Sums of squares for the gap of a spin-1 chain with dilute antiferromagnetic order

On an infinite chain with the spin-1 states |+⟩, |0⟩, |−⟩, Ω has amplitudes ⋯A(s₁)A(s₂)⋯, where
A(+) = [[0,−6], [0,0]]
A(0) = [[1,0], [0,1]]
A(−) = [[0,0], [−1,0]]
In H = Σhᵢ, each h = P₁ + 3P₂ + P₃ + P₄ + 3P₅ acts on 2 adjacent sites. The P's project on the spans of these orthogonal vectors (squared norms in brackets):
P₁: φ₁ = |++⟩ (1)
P₂: φ₂ = |−−⟩ (1)
P₃: φ₃ = |+0⟩ − |0+⟩ (2)
P₄: φ₄ = |+−⟩ − 6|00⟩ + |−+⟩ (38)
P₅: φ₅ = |0−⟩ − |−0⟩ (2)
Bound the bulk gap Δ.

All bounds are rounded outwards (lower ones down, upper ones up). The percentage width comes from the printed bounds, as does the factor after “at least”, which is rounded down.

The entries of A(s₁)A(s₂) give the 2-site states that occur in Ω:
(1,1): 6|+−⟩ + |00⟩
(1,2): −6|+0⟩ − 6|0+⟩
(2,1): −|0−⟩ − |−0⟩
(2,2): |00⟩ + 6|−+⟩
They span 4 of 9 dimensions. Products of length 2 span all 2×2 matrices and 3 sites have exactly 4 zero-energy states. So on any longer stretch those differ only by their end indices, and Ω is the infinite chain's only one.

The transfer map E(X) = ΣA(s)XA(s)ᵀ is [[1,36], [1,1]] on X₁₁,X₂₂ and 1 on X₁₂ (likewise transposed). From (x + 5)(x − 1)²(x − 7) = 0 its top eigenvalue is λ = 7, with left eigenvector L = diag(1, 6) and right R = diag(6, 1). The next in modulus is −5, so the correlation length is 2.97.

Upper bound. Superpose, with phases zˣ = e^(ikx), the states in which site x has B in place of A, where B(+) = 0, B(0) = 3e₂₂, B(−) = −2e₂₁ in matrix units eᵢⱼ. A term of H feels only the copies with B under it, and each φ with N ≠ 0 contributes:
φ | N = ⟨φ|BA + zAB⟩ | weight × tr(N†LNR)/‖φ‖²
φ₃ | −18ze₁₂ | 162
φ₄ | 12ze₁₁ + (−6−18z)e₂₂ | 1512/19 + (648/19) cos k
φ₅ | (−1−2z)e₂₁ | 270 + 216 cos k
The sum 9720/19 + (4752/19) cos k, over λ²tr(LR) = 588, is the energy per site: 414/931 at k = π. Less their component 15/14 along Ω, copies 0,1,2,3 sites apart overlap by 237/196, −135/196, 675/1372, −0.351, and the Fourier sum of all overlaps is the squared norm per site, 591/98. So Δ ≤ 0.0738. The single mode Σₓe^(ikx)(Oₓ − ⟨O⟩)Ω with O = |+⟩⟨+| and k = π gives 44/475. Optimizing B on 1, 2, 3, 4, 5 sites (8, 24, 72, 216, 648 parameters, 2 s) gives Δ ≤ 0.0738, 0.0729, 0.0725, 0.0724, 0.0724 at k = π.

A short certificate, checked exactly, is M = 0.5{h₁,h₂} + 0.5{h₂,h₃} + {h₁,h₃} + ΣᵢΣ_P aᵢ(P) g(P) Pᵢ ≥ 0, where h = Σg(P) P:
P | g | a₁, a₂, a₃ | g − Σa
P₁ | 1 | 0.01, 0.9, 0.04 | 0.05
P₂ | 3 | 1, 1, 0.95 | 0.05
P₃ | 1 | 0.24, 0.48, 0.23 | 0.05
P₄ | 1 | 0.2, 0.45, 0.3 | 0.05
P₅ | 3 | 0.75, 1.5, 0.7 | 0.05
The anticommutators have total weight 1 at each distance up to 2, as in H², and farther terms commute and have products ≥ 0. So the translates of M add up to at most H² − 0.05H, and Δ ≥ 0.05.

Lower bounds. Let εₘ be the least nonzero level of m consecutive terms with open ends. Terms more than 1 apart commute, so their products are ≥ 0, and ‖h‖ ≤ 3. Squaring the block and adding its translates, as Knabe did, then gives Δ ≥ (mεₘ − 3)/(m − 1), which no length below makes positive. More flexibly, a semidefinite program makes Σᵢⱼhᵢhⱼ/(m − |i − j|) − γΣhᵢ/m + Y⊗1 − 1⊗Y ≥ 0 on the block, where Y acts on the excited states of m − 1 terms, within each class of strings that they connect. Over all translates Y cancels and only distant products are missing, so H² ≥ γH and Δ ≥ γ.
m | largest matrix | εₘ ≥ | unknowns in Y | γ | seconds
2 | 7 | 1/2 | 5 | none | 0.02
3 | 19 | 0.3762 | 59 | 0.0622 | 0.07
4 | 51 | 0.2775 | 525 | 0.0684 | 0.3
5 | 141 | 0.2242 | 4407 | 0.0700 | 21
6 | 393 | 0.1862 | – | not run | 0.4

What mattered at m = 4. Each version of that inequality is limited by a worst block state (uncertified), whose products at distance 0, 1, … add up to about the best γ, in units of its energy. With Y = 0 it has 14, 36, 36, 14% of its energy on successive terms, whereas Y forces equal shares.
version | % of its energy in the leading parts of h | products by distance | γ
Y = 0 | P₃: 67, P₅: 23, P₄: 10, the rest: <1 | 1.463, −1.505, 0.005, 0.0003 | none
no products beyond distance 1 | P₄: 51, P₃: 36, P₅: 12, P₂: 1, the rest: <1 | 1.2491, −1.1945 | 0.0545
full | P₄: 45, P₃: 42, P₅: 13, the rest: <1 | 1.2705, −1.2105, 0.0072, 0.0013 | 0.0684
The best trial state puts <1, <1, 57, 25, 18% of its energy in P₁, P₂, P₃, P₄, P₅.

So 0.0700 ≤ Δ ≤ 0.0724, a width of 3.3% of the upper bound. The level ε₆ exceeds Δ by a factor of at least 2.5. A ring of 9 sites has gap 0.151 (uncertified), but these bounds are for the infinite chain.